Freezing one spin at a time: a lower bound for an acyclic C₁₂H₁₄ dianion in the Hubbard model

The neutral parent is C₁₂H₁₄, with the SMILES [CH2]C=CC(=CC=C)C(C=C)=C[CH2]. Its 12 carbons, numbered in that order, have one π orbital each, and the 11 bonds are 1–2–…–7, 8–9–10, 11–12, 4–8 and 8–11. The Hamiltonian is H = −t Σ hᵢⱼ + U Σ nᵢ↑nᵢ↓, where hᵢⱼ = Σσ (c†ᵢσ cⱼσ + h.c.) hops along a bond. Here t = 1 and U = 3, so energies are in units of t.

We bound E₀, the lowest energy of this finite lattice model with 14 π electrons, from below using only 12×12 matrices.

Bounds are rounded outwards (lower ones down, upper ones up), unless marked “about”. Gaps and percentages come from the printed numbers.

The Hückel levels are ±2.194, ±1.590, ±1.414, ±1, ±0.811 and 0 (twice), so 14 free electrons close a shell below a gap of 0.811. Minimizing the one-body part and the interaction separately gives about −8.02. From above, the best determinant found, which breaks spin symmetry with |n↑ − n↓| up to 0.68, gives −1.976 and a Lanczos vector of spin 0 over 627,264 determinants gives E₀ ≤ −3.441, a correlation energy of 1.465.

Every multiplet has a state with seven electrons of each spin. Write H = H↑ + H↓, where H↑ has the up spins' one-body terms and half of the interaction. The down electrons don't move in H↑ (a Falicov–Kimball model), so its minimum is found by freezing them on seven atoms, raising those by 1.5, and filling the lowest seven levels. H↓ has the same minimum. There are 792 patterns, in 268 symmetry classes, and all were bounded in interval arithmetic in 0.02 s. These are the lowest eight and the highest two. A bond is cut if just one of its ends holds a frozen electron.

frozen on | equivalent patterns | bonds cut | moving electrons there | energy ≥
{2, 3, 4, 6, 8, 9, 11} | 2 | 6 | 2.74 | −2.2219
{2, 4, 6, 8, 9, 10, 11} | 2 | 7 | 2.80 | −2.1881
{1, 2, 4, 6, 8, 9, 11} | 2 | 7 | 2.80 | −2.1728
{2, 3, 4, 5, 6, 9, 11} | 1 | 7 | 2.78 | −2.1690
{2, 3, 4, 6, 9, 10, 11} | 4 | 8 | 2.83 | −2.1478
{1, 2, 4, 5, 6, 9, 11} | 2 | 8 | 2.83 | −2.1187
{2, 4, 6, 9, 10, 11, 12} | 1 | 9 | 2.89 | −2.1113
{1, 2, 3, 4, 6, 9, 11} | 2 | 8 | 2.86 | −2.1073
{1, 2, 3, 5, 6, 7, 10} | 2 | 3 | 2.77 | −1.3163
{1, 3, 5, 7, 8, 10, 12} | 1 | 11 | 3.25 | −1.2822

With {2, 3, 4, 6, 8, 9, 11} frozen, the filled levels are −1.179, −0.767, −0.629, −0.500, −0.298, 0.364 and 0.788, and the next is 1.868. Before rounding, the filled levels add up to the table's first energy, so E₀ ≥ 2×(−2.2219) = −4.4438. That closes 78% of the distance from −8.02 to the upper bound and leaves 68% of the correlation energy.

Nothing yet makes the frozen and the moving electrons share one density, as the two spins do at Sᶻ = 0 in any multiplet. Adding Σ wᵢ(nᵢ↑ − nᵢ↓) to H↑ and subtracting it from H↓ leaves H unchanged, and keeps the halves mirror images. A moving electron now pays wᵢ and a frozen one −wᵢ. The table gives mean densities per spin and atom for the pattern above, each rounded on its own, and tuned values of w, with w₁ = 0.

equivalent atoms | frozen | moving | trial state | w
1, 7 | 0 | 0.87 | 0.59 | 0
2, 6 | 1 | 0.31 | 0.56 | −0.12
3, 5 | 1/2 | 0.69 | 0.63 | −0.03
4 | 1 | 0.37 | 0.56 | −0.13
8 | 1 | 0.56 | 0.63 | −0.07
9, 11 | 1 | 0.31 | 0.55 | −0.12
10, 12 | 0 | 0.86 | 0.58 | −0.01

lowest patterns now | bonds cut | filled levels' sum ≥ | Σw over the pattern | energy ≥
{1, 2, 3, 5, 6, 8, 10} | 7 | −2.2198 | −0.38 | −1.8398
{2, 3, 4, 6, 8, 10, 11} | 7 | −2.4396 | −0.6 | −1.8396
{2, 3, 5, 6, 8, 10, 12} | 9 | −2.2291 | −0.39 | −1.8391
{2, 3, 4, 6, 8, 10, 12} | 8 | −2.3251 | −0.49 | −1.8351
{3, 5, 8, 9, 10, 11, 12} | 5 | −2.2246 | −0.39 | −1.8346
{2, 3, 4, 5, 6, 10, 11} | 6 | −2.3932 | −0.56 | −1.8332

So E₀ ≥ 2×(−1.8398) = −3.6796, and the gap shrinks by 76%, to 16% of the correlation energy. For other U and electron numbers N the same steps give:

U | N | a lowest pattern at w = 0 | bonds cut | E₀ ≥ | with tuned w | E₀ ≤ (determinant)
−4 | 14 | {1, 3, 5, 7, 8, 10, 12} | 11 | −35.447 | −34.817 | −33.137
0.5 | 14 | {2, 4, 6, 8, 9, 10, 11} | 7 | −12.198 | −12.028 | −11.950
2 | 14 | {2, 3, 4, 6, 8, 9, 11} | 6 | −7.306 | −6.724 | −5.778
4 | 14 | {2, 3, 4, 6, 8, 9, 11} | 6 | −1.797 | −0.959 | 1.262
8 | 14 | {2, 3, 4, 6, 8, 9, 11} | 6 | 7.645 | 8.539 | 11.332
16 | 14 | {2, 3, 4, 6, 8, 9, 11} | 6 | 24.654 | 25.285 | 28.016
3 | 12 | {1, 3, 5, 7, 9, 11} | 10 | −8.332 | −8.332 | −6.507
3 | 16 | {2, 3, 4, 5, 6, 8, 9, 10} | 3 | 1.290 | 1.815 | 3.320